Two-photon Rabi model: can a converged truncation be trusted?

A doublet (σz = ±1, σ₊ = σ₋† = |↑⟩⟨↓|) couples to an untruncated oscillator a. In units of a's quantum,
H = a†a + 2.5σz + 0.48(a² + a†²)(σ₊ + σ₋).
Among the states that H connects to |1,↓⟩ (one quantum), the lowest level seems to settle when a few are kept. Is that plateau the sector's ground energy?

Bounds are rounded outwards (lower ones down, upper ones up). Gaps and percentages come from the printed numbers, and the percentage for the plateau is rounded up.

a²σ₊ annihilates |1,↓⟩, and a†²σ₊ and a†²σ₋ alternately generate |1,↓⟩, |3,↑⟩, |5,↓⟩, |7,↑⟩, |9,↓⟩, …. In this chain d(n) = ⟨n|H|n⟩ and β(n) = ⟨n−1|H|n⟩², counting sites from 0.
|4j+1,↓⟩: d(2j) = (4j+1) − 2.5 = 4j − 1.5, β(2j) = 0.2304(4j+1)(4j).
|4j+3,↑⟩: d(2j+1) = (4j+3) + 2.5 = 4j + 5.5, β(2j+1) = 0.2304(4j+3)(4j+2).
Thus d = −1.5, 5.5, 2.5, 9.5, 6.5, 13.5, 10.5, 17.5, … and β = 0, 1.3824, 4.608, 9.6768, 16.5888, 25.344, 35.9424, 48.384, ….

Cut after sites 1, 2, 3, 4, 6 and 8, the chain gives the upper bounds −1.69220, −1.72533, −1.73550, −1.73859, −1.74008 and −1.74029.

Further along, a flat wave of alternating sign has about this energy:
n | (d(n) + d(n+1))/2 | β(n+1) | β(n+2) | mean d minus both √β
2 | 6 | 9.6768 | 16.5888 | −1.18
4 | 10 | 25.344 | 35.9424 | −1.03
10 | 22 | 116.5824 | 138.24 | −0.555
20 | 42 | 416.1024 | 456.192 | 0.243
40 | 82 | 1568.1024 | 1645.056 | 1.84
100 | 202 | 9447.7824 | 9635.328 | 6.64
200 | 402 | 37326.1824 | 37698.048 | 14.6
400 | 802 | 148378.9824 | 149119.488 | 30.6

For any weight q > 0, a link can lower the energy by at most qψ(n)² + (β/q)ψ(n−1)², by a completed square. So H ≥ diag R, with R(n) = d(n) − q(n) − β(n+1)/q(n+1) and q(0) = 0. The weights q(2j) = 0.48(4j+1) and q(2j+1) = 0.5(4j+3) give, for n ≥ 1,
R(2j) = 4j − 1.5 − 0.48(4j+1) − 0.4608(4j+2) = 0.2368j − 2.9016,
R(2j+1) = 4j + 5.5 − 0.5(4j+3) − 0.48(4j+4) = 0.08j + 2.08.
So the lowest energy is E ≥ R(2) = −2.6648.

Now keep up to 14 sites exact. Beyond site 13, R(n) ≥ R(14) = −1.244 ≥ x = −1.74035, so there the pivots of H − x, eliminated inwards by p(n) = d(n) − x − β(n+1)/p(n+1), are at least q(n). From q(14) = 13.92, rounding down:
p(13): 31.24035 − 187.0848/13.92 → 17.80035
p(12): 24.24035 − 161.7408/17.80035 → 15.15396
p(11): 27.24035 − 138.24/15.15396 → 18.11798
p(10): 20.24035 − 116.5824/18.11798 → 13.80572
p(9): 23.24035 − 96.768/13.80572 → 16.23108
p(8): 16.24035 − 78.7968/16.23108 → 11.38566
p(7): 19.24035 − 62.6688/11.38566 → 13.73616
p(6): 12.24035 − 48.384/13.73616 → 8.71796
p(5): 15.24035 − 35.9424/8.71796 → 11.11755
p(4): 8.24035 − 25.344/11.11755 → 5.96071
p(3): 11.24035 − 16.5888/5.96071 → 8.45732
p(2): 4.24035 − 9.6768/8.45732 → 3.09615
p(1): 7.24035 − 4.608/3.09615 → 5.75205
p(0): 0.24035 − 1.3824/5.75205 → 0.00001
All are positive, so E ≥ −1.74035. Each row below is a separate certificate, whose pivots keep more digits than the worked ones. With S = d(0) − E ≈ 0.240:
last site kept | lower (pivots) | upper (chain cut there) | gap/S | time
1 | −2.67 (tail) | −1.69 | 4.1 | 3 ms
3 | −2.43 (tail) | −1.73 | 2.9 | 6 ms
5 | −2.20 (tail) | −1.73 | 2.0 | 3 ms
7 | −1.96 (tail) | −1.74 | 0.92 | 3 ms
10 | −1.740348 | −1.740324 | 1.0e-4 | 5 ms
13 | −1.7403327 | −1.7403314 | 5.4e-6 | 3 ms
(tail): set by the least R further out.

So the plateau is the lowest level, to within 0.02% of S. The last trial state peaks on site 0, |1,↓⟩, with ⟨a†a⟩ ≈ 1.18 and ⟨σz⟩ ≈ −0.916 (uncertified). The first bound is short by 385% of S.